Two unequal rooms joined by two doors

The hard box 0 < x < 11, 0 < y < 6 has a thin hard wall at x = 9, open for 0 < y < 1 and 3 < y < 6. Bound the lowest levels of the continuum −∇².

Bounds, including those on the lowest level's shift, are rounded outwards (lower ones down, upper ones up). Gaps, percentages and the shift come from the printed numbers.

Without the wall, the first levels are 157π²/4356 = 0.3557 and 265π²/4356 = 0.6004. With the doors shut, the first is 13π²/324 = 0.3960026. At energy E, the mode sin qy with q = mπ/6 has κ = √(q² − E), and with unit value at the wall and zero at both ends, its slope drops there by D = κ(coth 9κ + coth 2κ).

Weinstein's method lowers the levels by relaxing ψ = 0 on the wall to the single condition ∫gψ dy = 0. Take g = 3 on (1, 1.25), 4 on (1.25, 2.75) and 12 on (2.75, 3), so that G = ∫g sin qy dy = [3 cos(q) + cos(5q/4) + 8 cos(11q/4) − 12 cos(3q)]/q. At E = 0.387:

m | κ | D | G | G²/D ≤
1 | 0.33592i | −2.404 | 8.471 | −29.84
2 | 0.8424 | 1.745 | 5.760 | 19.02
3 | 1.4424 | 2.894 | −2.193 | 1.67
4 | 2.000 | 4.001 | −3.551 | 3.16
5 | 2.543 | 5.086 | 0.489 | 0.05
6 | 3.0794 | 6.159 | 0.839 | 0.12
7 | 3.612 | 7.224 | −2.476 | 0.85
8 | 4.1423 | 8.285 | −2.149 | 0.56
9 | 4.671 | 9.342 | 1.764 | 0.34
10 | 5.199 | 10.40 | 2.367 | 0.54

The later terms add at most 1.94, for a total of at most −1.59. A negative total means that the constraint removes the one level below E, so λ₁ ≥ 0.387. From above, let ψ solve −∇²ψ = Eψ in each room. Across the doors it is piecewise linear, with 0 at the ends and 1 at 0.5, 6 at 3.5 and 6 at 4.5. Its transform is F = [4 sin(q/2) − 2 sin(q) − 12 sin(3q) + 12 sin(7q/2) + 4 sin(9q/2)]/q². At E = 0.389:

m | κ | D | F | F²D ≤
1 | 0.338887i | −3.268 | 8.954 | −262.0
2 | 0.8412 | 1.743 | −8.875 | 137.3
3 | 1.4417 | 2.892 | 2.907 | 24.5
4 | 1.9994 | 4.000 | 2.764 | 30.6
5 | 2.5426 | 5.085 | −1.2925 | 8.5
6 | 3.079 | 6.158 | −0.405 | 1.1
7 | 3.6117 | 7.223 | 1.276 | 11.8
8 | 4.142 | 8.284 | 0.888 | 6.6
9 | 4.671 | 9.342 | −0.578 | 3.2
10 | 5.199 | 10.40 | −0.229 | 0.6

The later terms add at most 18.5, for a total of at most −19.3. This has the sign of ∫|∇ψ|² − Eψ², so λ₁ ≤ 0.389. With several functions of each kind the sums become matrices, whose negative eigenvalues count the levels. The first row below starts afresh, with a constant g on each piece of wall and a single hat function in each door, and later rows subdivide these, most finely near the wall's tips.

functions g, ψ | λ₁ | λ₂ | λ₃ | λ₄ | λ₁'s gap/shift | time
1, 2 | 0.3856 to 0.3904 | 0.707 to 0.734 | 1.118 to 1.186 | 1.241 to 1.276 | 59% | 0.1 s
6, 5 | 0.38751 to 0.38820 | 0.7193 to 0.7230 | 1.160 to 1.170 | 1.250 to 1.257 | 8.4% | 0.2 s
10, 12 | 0.38771 to 0.38789 | 0.7204 to 0.7213 | 1.162 to 1.165 | 1.252 to 1.254 | 2.2% | 0.2 s
20, 27 | 0.387782 to 0.387798 | 0.7207 to 0.7209 | 1.163 to 1.164 | 1.252 to 1.253 | 0.20% | 0.3 s

The shift of λ₁ from the shut room is 0.008204 to 0.008221, and the table divides by the first. That is 20% of what removing the wall would give, with 67% of it open.